A particle in a polyiamond of 39 triangles

·· ·· ·· ·· ·· ▲A ·· ·· ·· ··
·· ·· ▲B ▼C ▲D ▼E ▲F ·· ·· ··
·· ·· ▼G ▲H ▼I ▲J ▼K ▲L ▼M ▲N
·· ▼O ▲P ▼Q ▲R ▼S ▲T ▼U ▲V ▼W
▼X ▲Y ▼Z ▲a ▼b ▲c ▼d ▲e ▼f ▲g
·· ·· ▲h ▼i ▲j ▼k ▲l ▼m ·· ··

These equilateral triangles of side 1 are joined along their common edges. Bound the lowest eigenvalue λ₁ of the continuum −∇² with hard walls. Then enclose the next levels.

Bounds are rounded outwards (lower ones down, upper ones up), and the tabulated levels μ are rounded down. Gaps and ratios come from the printed bounds.

The area is 39√3/4, so Faber–Krahn gives λ₁ ≥ 1.075. Along the three lattice directions, chord lengths ℓ are at most (5, 5, 5) in Q, R, S and b; (5, 5, 4) in H, I, J, K, T, U, V, c, d, e and f; (5, 4, 4) in L. Each chord costs at least π²/ℓ², |∇ψ|² is 2/3 of the three squared derivatives' sum, and no triangle, listed or not, has a smaller Σ1/ℓ² than the first, so λ₁ ≥ (2π²/3)(1/25 + 1/25 + 1/25) ≥ 0.7895.

Crouzeix–Raviart functions are linear on each triangle and match only at edge midpoints. Their lowest level μ obeys μu = 16u − 4s, where s sums u over the other edges of an edge's two triangles. By Collatz–Wielandt, the largest s/u for any positive u on the 48 inner edges bounds μ from below:

edge | u | s | s/u ≤
AE | 14 | 29 + 22 = 51 | 3.643
BC | 10 | 12 + 24 = 36 | 3.600
BG | 12 | 10 + 34 = 44 | 3.667
CD | 24 | 10 + 29 + 47 = 86 | 3.584
DE | 29 | 14 + 24 + 47 + 22 = 107 | 3.690
DI | 47 | 24 + 29 + 55 + 66 = 174 | 3.703
EF | 22 | 14 + 29 + 37 = 80 | 3.637
FK | 37 | 22 + 63 + 51 = 136 | 3.676
GH | 34 | 12 + 55 + 58 = 125 | 3.677
HI | 55 | 47 + 34 + 58 + 66 = 205 | 3.728
HQ | 58 | 34 + 55 + 53 + 74 = 216 | 3.725
IJ | 66 | 47 + 55 + 63 + 80 = 245 | 3.713
JK | 63 | 37 + 66 + 80 + 51 = 234 | 3.715
JS | 80 | 66 + 63 + 85 + 84 = 298 | 3.725
KL | 51 | 37 + 63 + 32 + 56 = 188 | 3.687
LM | 32 | 51 + 56 + 12 = 119 | 3.719
LU | 56 | 51 + 32 + 72 + 52 = 207 | 3.697
MN | 12 | 32 + 11 = 43 | 3.584
NW | 11 | 12 + 28 = 40 | 3.637
OP | 25 | 53 + 40 = 93 | 3.720
PQ | 53 | 58 + 25 + 40 + 74 = 197 | 3.717
PZ | 40 | 25 + 53 + 25 + 46 = 149 | 3.725
QR | 74 | 58 + 53 + 85 + 79 = 275 | 3.717
RS | 85 | 80 + 74 + 79 + 84 = 317 | 3.730
Rb | 79 | 74 + 85 + 64 + 71 = 294 | 3.722
ST | 84 | 80 + 85 + 72 + 76 = 313 | 3.727
TU | 72 | 56 + 84 + 76 + 52 = 268 | 3.723
Td | 76 | 84 + 72 + 69 + 58 = 283 | 3.724
UV | 52 | 56 + 72 + 28 + 38 = 194 | 3.731
VW | 28 | 11 + 52 + 38 = 101 | 3.608
Vf | 38 | 52 + 28 + 40 + 21 = 141 | 3.711
XY | 7 | 25 | 3.572
YZ | 25 | 40 + 7 + 46 = 93 | 3.720
Za | 46 | 40 + 25 + 64 + 41 = 170 | 3.696
ab | 64 | 79 + 46 + 41 + 71 = 237 | 3.704
ai | 41 | 46 + 64 + 18 + 24 = 152 | 3.708
bc | 71 | 79 + 64 + 69 + 52 = 264 | 3.719
cd | 69 | 76 + 71 + 52 + 58 = 257 | 3.725
ck | 52 | 71 + 69 + 28 + 26 = 194 | 3.731
de | 58 | 76 + 69 + 40 + 31 = 216 | 3.725
ef | 40 | 38 + 58 + 31 + 21 = 148 | 3.700
em | 31 | 58 + 40 + 16 = 114 | 3.678
fg | 21 | 38 + 40 = 78 | 3.715
hi | 18 | 41 + 24 = 65 | 3.612
ij | 24 | 41 + 18 + 28 = 87 | 3.625
jk | 28 | 52 + 24 + 26 = 102 | 3.643
kl | 26 | 52 + 28 + 16 = 96 | 3.693
lm | 16 | 31 + 26 = 57 | 3.563

So μ ≥ 16 − 4×97/26 = 14/13, from UV and ck. Liu's bound 1/λ₁ ≤ 1/μ + (0.1893h)² allows for what such functions miss on triangles of side h. With h = 1 it gives λ₁ ≥ 1.036. From above, take a continuous piecewise linear ψ with these values on the lattice with h = 1/2, where dots lie on the wall:

                         ·
                       ·   ·
             ·   ·   ·   2   ·
           ·   2   4   5   4   ·
         ·   3   6   9  10   7   ·   ·   ·
           ·   5  11  14  13  10   6   3   ·
     ·   ·   ·  10  16  18  16  12   7   3   ·
       ·   3   8  15  19  19  16  11   5   ·
 ·   ·   ·   6  12  17  19  17  13   7   ·
   ·   0   2   7  12  15  16  13   8   3   ·
     ·   ·   ·   7  10  11  10   6   ·   ·   ·
           ·   2   4   6   6   4   ·
         ·   ·   ·   ·   ·   ·   ·

With Σψ² = 6327 and Σψψ′ = 17371 over neighbouring pairs, λ₁ ≤ 32(18981 − 17371)/(18981 + 17371) ≤ 1.418. On finer meshes, the same two methods give:

h | edges | μ | lower | upper | gap/upper | time
1/2 | 213 | 1.252 | 1.238 | 1.405 | 12% | 10 ms
1/4 | 894 | 1.292 | 1.288 | 1.349 | 4.5% | 20 ms
1/8 | 3660 | 1.308 | 1.307 | 1.330 | 1.7% | 60 ms
1/16 | 14808 | 1.314343 | 1.3141 | 1.3230 | 0.67% | 1.2 s (also bounding λ₂ to λ₉)

The finest mesh also proves λ₂ ≥ ρ = 3.1. For a normalized trial state u of energy Λ < ρ and a field σ with div σ = −Λu, let η² = ∫|σ − ∇u|². Lehmann–Goerisch gives 1/λ₁ ≤ 1/Λ + ρη²/(Λ²(ρ − Λ)).

degree | triangles | η² | lower | upper Λ | gap/upper | time
2 | 156 | 0.016 | 1.302 | 1.3301 | 2.1% | 10 ms
4 | 156 | 0.0040 | 1.3140 | 1.32102 | 0.53% | 20 ms
2 | 304, graded | 0.0022 | 1.3166 | 1.3205 | 0.30% | 20 ms
4 | 452, graded | 1.9×10⁻⁵ | 1.318482 | 1.318516 | 0.0026% | 60 ms

With λ₇ ≥ 8.24 and six trial states of degree 4, the matrix form of the same bound gives:

level | Liu, h = 1/16 | lower | upper | upper over λ₁'s
2 | 3.102 | 3.10848 | 3.10855 | 2.36
3 | 3.323 | 3.33839 | 3.33860 | 2.53
4 | 5.287 | 5.30142 | 5.30166 | 4.02
5 | 6.201 | 6.22375 | 6.22435 | 4.72
6 | 6.344 | 6.36996 | 6.37069 | 4.83